The best order of 8 unequal line charges on a ring

8 classical particles move on a circle of radius 1: 3 of kind A (charge q = 3), 3 of kind B (charge q = 4), 1 of kind C (charge q = 6) and 1 of kind D (charge q = 9). A pair at chord distance r adds −qq′ ln r. Find the order in the ground state, and enclose its energy E₀.

Bounds, including the cost of other orders, are rounded outwards (lower ones down, upper ones up), and the closest rival's energy down and its slack up. Percentages come from the printed bounds.

Clusters first. Each pair is best off diametrically opposite, which gives AA 3 × (−6.2383), AB 9 × (−8.3178), AC 3 × (−12.4766), AD 3 × (−18.715), BB 3 × (−11.0904), BC 3 × (−16.6355), BD 3 × (−24.9533), CD 1 × (−37.4299). So E₀ ≥ −382.62. The sum of a triple's three such pair energies has the minimum (certified as below) AAA −14.831 (×1), AAB −18.201 (×9), AAC −25.265 (×3), AAD −36.343 (×3), ABB −22.065 (×9), ABC −30.180 (×9), ABD −42.941 (×9), ACD −56.705 (×3), BBB −26.367 (×1), BBC −35.436 (×3), BBD −49.763 (×3), BCD −64.091 (×3). Each pair lies in 6 triples, and dividing the total by 6 gives E₀ ≥ −310.75. The 70 clusters of 4, divided by 15, give −265.66. The 56 clusters of 5, divided by 20, give −233.91.

In a fixed cyclic order a pair's angle θ stays between 0 and 2π, and with r = 2 sin(θ/2) its energy has a second derivative of at least (1/4)qq′. Under shifts δ with Σqδ = 0, the pairs' Taylor terms ½ × (1/4)qq′(δ − δ′)² add up to (9/2)Σqδ², as Σq = 36. So trial angles with net torques G (per radian) bound their whole order by E ≥ E_trial − Σ (1/18)G²/q. Take ABACBBAD at 0, 37.3, 74.1, 118.8, 168.2, 209.5, 247, 303.5 degrees. For each later particle, a row gives the distance, the pair energy and the torque on that particle, each calculated from the angles.
A₁ | 0.64, 5.36346, 17.777 | 1.205, −1.67849, 5.961 | 1.721, −9.77736, 5.323 | 1.989, −8.25403, 0.62 | 1.934, −7.91565, −1.58 | 1.668, −4.6034, −2.978 | 0.947, 1.4806, −25.125
B₂ | 0.631, 5.51973, 18.037 | 1.306, −6.39843, 13.927 | 1.819, −9.57433, 3.654 | 1.995, −11.05326, 0.545 | 1.933, −7.91012, −1.591 | 1.46, −13.63171, −16.844
A₃ | 0.761, 4.92739, 21.89 | 1.464, −4.57323, 5.585 | 1.85, −7.38495, 2.461 | 1.996, −6.22104, 0.279 | 1.817, −16.12429, −6.209
C₄ | 0.836, 4.30667, 26.09 | 1.423, −8.46348, 11.854 | 1.799, −10.57131, 4.37 | 1.998, −37.38451, −1.108
B₅ | 0.705, 5.58573, 21.227 | 1.269, −2.86311, 7.305 | 1.85, −22.14194, 7.401
B₆ | 0.643, 5.30159, 17.675 | 1.463, −13.69041, 16.785
A₇ | 0.947, 1.4806, 25.125
particle | G | slack
A₁ | 0.002 | 7.4×10⁻⁸
B₂ | 0.049 | 3.3×10⁻⁵
A₃ | −0.008 | 1.2×10⁻⁶
C₄ | −0.066 | 4.0×10⁻⁵
B₅ | 0.016 | 3.6×10⁻⁶
B₆ | 0.047 | 3.1×10⁻⁵
A₇ | −0.065 | 7.8×10⁻⁵
D₈ | 0.025 | 3.9×10⁻⁶
The rows' pair energies sum to −25.38487 − 43.04812 − 29.37612 − 52.11263 − 19.41932 − 8.38882 + 1.4806. The minimum for ABACBBAD is therefore in [−176.24948, −176.24928].

trial for ABACBBAD | lower | upper | gap/(Σ_pairs qq′)
equal spacing | −184 | −172 | 2.2%
equilibrium rounded to 5° | −176.90 | −175.95 | 0.17%
equilibrium rounded to 1° | −176.277 | −176.235 | 0.0076%
equilibrium rounded to 0.1° | −176.24948 | −176.24928 | 3.6×10⁻⁵%
Here Σ_pairs qq′ = 552. Measured from the final upper bound, the cluster bounds leave 37%, 24%, 16% and 10%.

The closest rival, AACBBBAD, taken at 0, 33.2, 78.1, 127.5, 168.7, 209.7, 247, 303.6, has the torques 0.0051, 0.0713, −0.0344, 0.0484, −0.0342, −0.039, 0.1029, −0.12, so it can't go below its energy less its slack, −176.24380 − 0.00047 = −176.24427. Certifying all 70 orders (up to rotation and reflection) at their equilibria, in interval arithmetic, took 0.1 s. The table has the lowest 14 and the highest two.
rank | order | spacings, each to the nearest degree | E, at least
1 | ABACBBAD | 37, 37, 45, 49, 41, 37, 57, 57 | −176.249340
2 | AACBBBAD | 33, 45, 49, 41, 41, 37, 57, 56 | −176.24393
3 | ABBACBAD | 37, 41, 37, 45, 50, 38, 57, 57 | −176.2387
4 | AABCBBAD | 33, 37, 49, 50, 41, 37, 57, 56 | −176.2253
5 | ABBBACAD | 37, 41, 41, 37, 45, 46, 57, 57 | −176.2140
6 | AABBCBAD | 33, 36, 41, 49, 50, 38, 57, 56 | −176.2120
7 | ABABCBAD | 37, 36, 37, 49, 50, 38, 57, 56 | −176.2116
8 | ABACABBD | 37, 37, 45, 45, 37, 42, 62, 57 | −176.1993
9 | ABBACABD | 37, 41, 37, 45, 45, 38, 62, 57 | −176.1986
10 | AACABBBD | 33, 45, 45, 37, 41, 42, 62, 56 | −176.1916
11 | ABACBABD | 37, 37, 45, 49, 37, 37, 62, 57 | −176.1858
12 | AABBBCAD | 33, 36, 41, 41, 50, 46, 57, 56 | −176.1844
13 | ABBABCAD | 37, 41, 36, 36, 49, 46, 57, 57 | −176.1822
14 | ABABBCAD | 37, 36, 36, 41, 50, 46, 57, 57 | −176.1795
69 | AAABBCDB | 32, 31, 36, 41, 50, 71, 62, 37 | −175.806
70 | AAABBDCB | 31, 31, 36, 42, 62, 71, 50, 36 | −175.794
The first equilibrium's energy is at most −176.249339. So −176.249340 ≤ E₀ ≤ −176.249339, and the ground state is ABACBBAD. Any inequivalent order costs at least 0.0054 more, about 0.00098% of Σ_pairs qq′.